Which solvable potential comes closest to a Coulomb-plus-logarithmic potential for strangeonium?

In the continuum in three dimensions, H = −2∇² + V(r), in GeV and GeV⁻¹, for two quarks of mass 0.5, with V(r) = −0.3/r + 0.6 ln r. With n radial nodes, bound the levels (n = 0, ℓ = 0), (n = 0, ℓ = 2), (n = 1, ℓ = 1) and (n = 2, ℓ = 0) by pointwise comparison with solvable potentials. Errors, in brackets, are relative to the kinetic energy.

Bounds are rounded outwards (lower ones down, upper ones up). Errors and the gap come from the printed numbers.

Let U be V plus the centrifugal term. If U − W ≥ c everywhere, min–max puts each level above c plus W's level, and U − W ≤ c puts it below. Each c is proved in interval arithmetic, for rounded parameters. Only some of the forms tried are listed. On each side the last is the best, leaving aside any that barely improves on a simpler one. Errors are measured from the middle of the node count's interval.

For n = 0, ℓ = 0, U = −0.3/r + 0.6 ln r, and a validated node count gives 0.8684 < E < 0.8685, with a kinetic energy near 0.363.
- The Coulomb form, W = 2[s(s − 1)/r² − b/r], has the level 2[−b²/(2n + 2s)²]. With s = 1 and b = 0.851: W = −1.702/r and U − W ≥ 1.1092, tightest at r ≈ 2.3. Adding 2[−(0.851/2)²] ≈ −0.3621 gives E ≥ 0.747 (33%).
- The Pöschl–Teller form, W = 2[α²s(s − 1)/sinh²(αr) − α²b(b + 1) sech²(αr)], has the level 2[−α²(b − s − 2n)²] if b > s + 2n. With α = 0.36, s = 0.83 and b = 1.69: W = −0.03657312/sinh²(0.36r) − 1.17834912 sech²(0.36r) and U − W ≥ 1.0023, tightest at r ≈ 0.87 and 3.8. Adding 2[−(0.36·0.86)²] ≈ −0.1917 gives E ≥ 0.810 (16%).
- From below, the search found no gain from moving s away from 1 in the Coulomb form.
- The oscillator form, W = 2[s(s − 1)/r² + b²r²], has the level 2[b(4n + 2s + 1)]. With s = 1 and b = 0.113: W = 0.025538r² and U − W ≤ 0.3545, tightest at r ≈ 3.7. Adding 2[0.113·3] ≈ 0.6780 gives E ≤ 1.033 (45%).
- The trigonometric Rosen–Morse form, W = 2[s(s − 1)α²/sin²(αr) − bα cot(αr)], has the level 2[−b²/(2n + 2s)² + α²(n + s)²] inside a wall at π/α. With α = 0.28, s = 1.21 and b = 0.912: W = 0.03984288/sin²(0.28r) − 0.51072 cot(0.28r) and U − W ≤ 0.9564, tightest at r ≈ 1.1 and 4.4. Adding 2[0.3388² − (0.912/2.42)²] ≈ −0.0545 gives E ≤ 0.902 (9.2%).
- From above, the search found no gain from moving s away from 1 in the oscillator form.
The gap is 25%. This is how far the two best curves lie from U:
r | 0.75 | 1.6 | 3 | 5 | 7.4
probability inside r | 2% | 14% | 49% | 85% | 98%
Pöschl–Teller, below | 0.011 | 0.051 | 0.015 | 0.030 | 0.181
trigonometric Rosen–Morse, above | 0.050 | 0.012 | 0.011 | 0.004 | 0.128

For n = 0, ℓ = 2, U = −0.3/r + 0.6 ln r + 12/r², and a validated node count gives 1.53017 < E < 1.53018, with a kinetic energy near 0.320.
- Coulomb, with s = 3 and b = 2.41: W = 12/r² − 4.82/r and U − W ≥ 1.8116, tightest at r ≈ 7.5. Adding 2[−(2.41/6)²] ≈ −0.3227 gives E ≥ 1.488 (13%).
- Pöschl–Teller, with α = 0.1, s = 2.5 and b = 6: W = 0.075/sinh²(0.1r) − 0.84 sech²(0.1r) and U − W ≥ 1.76994, tightest at r ≈ 5.2 and 10. Adding 2[−(0.1·3.5)²] ≈ −0.24500 gives E ≥ 1.5249 (1.6%).
- Oscillator, with s = 3 and b = 0.0457: W = 12/r² + 0.00417698r² and U − W ≤ 0.9474, tightest at r ≈ 8.7. Adding 2[0.0457·7] ≈ 0.6398 gives E ≤ 1.588 (18%).
- Trigonometric Rosen–Morse, with α = 0.092, s = 3.59 and b = 2.75: W = 0.1573982368/sin²(0.092r) − 0.506 cot(0.092r) and U − W ≤ 1.60837, tightest at r ≈ 5.1 and 10. Adding 2[0.33028² − (2.75/7.18)²] ≈ −0.07522 gives E ≤ 1.5332 (0.95%).

For n = 1, ℓ = 1, U = −0.3/r + 0.6 ln r + 4/r², and a validated node count gives 1.6130 < E < 1.6131, with a kinetic energy near 0.320.
- Coulomb, with s = 2 and b = 2.4: W = 4/r² − 4.8/r and U − W ≥ 1.8089, tightest at r ≈ 7.5. Adding 2[−(2.4/6)²] ≈ −0.3200 gives E ≥ 1.488 (39%).
- Pöschl–Teller, with α = 0.11, s = 1.6 and b = 6.14: W = 0.023232/sinh²(0.11r) − 1.06091832 sech²(0.11r) and U − W ≥ 1.7497, tightest at r ≈ 2.8 and 12. Adding 2[−(0.11·2.54)²] ≈ −0.1561 gives E ≥ 1.593 (6.3%).
- Oscillator, with s = 2 and b = 0.035: W = 4/r² + 0.00245r² and U − W ≤ 1.1155, tightest at r ≈ 11. Adding 2[0.035·9] ≈ 0.6300 gives E ≤ 1.746 (42%).
- Trigonometric Rosen–Morse, with α = 0.099, s = 2.59 and b = 2.36: W = 0.0807229962/sin²(0.099r) − 0.46728 cot(0.099r) and U − W ≤ 1.5885, tightest at r ≈ 3.1 and 13. Adding 2[0.35541² − (2.36/7.18)²] ≈ 0.0366 gives E ≤ 1.626 (4.0%).

For n = 2, ℓ = 0, U = −0.3/r + 0.6 ln r, and a validated node count gives 1.6948 < E < 1.6949, with a kinetic energy near 0.320.
- Coulomb, with s = 1 and b = 2.41: W = −4.82/r and U − W ≥ 1.8116, tightest at r ≈ 7.5. Adding 2[−(2.41/6)²] ≈ −0.3227 gives E ≥ 1.488 (65%).
- Pöschl–Teller, with α = 0.14, s = 0.74 and b = 5.97: W = −0.00754208/sinh²(0.14r) − 1.63114728 sech²(0.14r) and U − W ≥ 1.678, tightest at r ≈ 0.95 and 12. Adding 2[−(0.14·1.23)²] ≈ −0.0593 gives E ≥ 1.618 (24%).
- Oscillator, with s = 1 and b = 0.028: W = 0.001568r² and U − W ≤ 1.2547, tightest at r ≈ 14. Adding 2[0.028·11] ≈ 0.6160 gives E ≤ 1.871 (55%).
- Trigonometric Rosen–Morse, with α = 0.11, s = 1.58 and b = 1.76: W = 0.02217688/sin²(0.11r) − 0.3872 cot(0.11r) and U − W ≤ 1.5523, tightest at r ≈ 1.6 and 15. Adding 2[0.3938² − (1.76/7.16)²] ≈ 0.1893 gives E ≤ 1.742 (15%).

By these comparisons, the step from (n = 0, ℓ = 2) up to (n = 1, ℓ = 1) is between 0.059 and 0.102, which proves their order.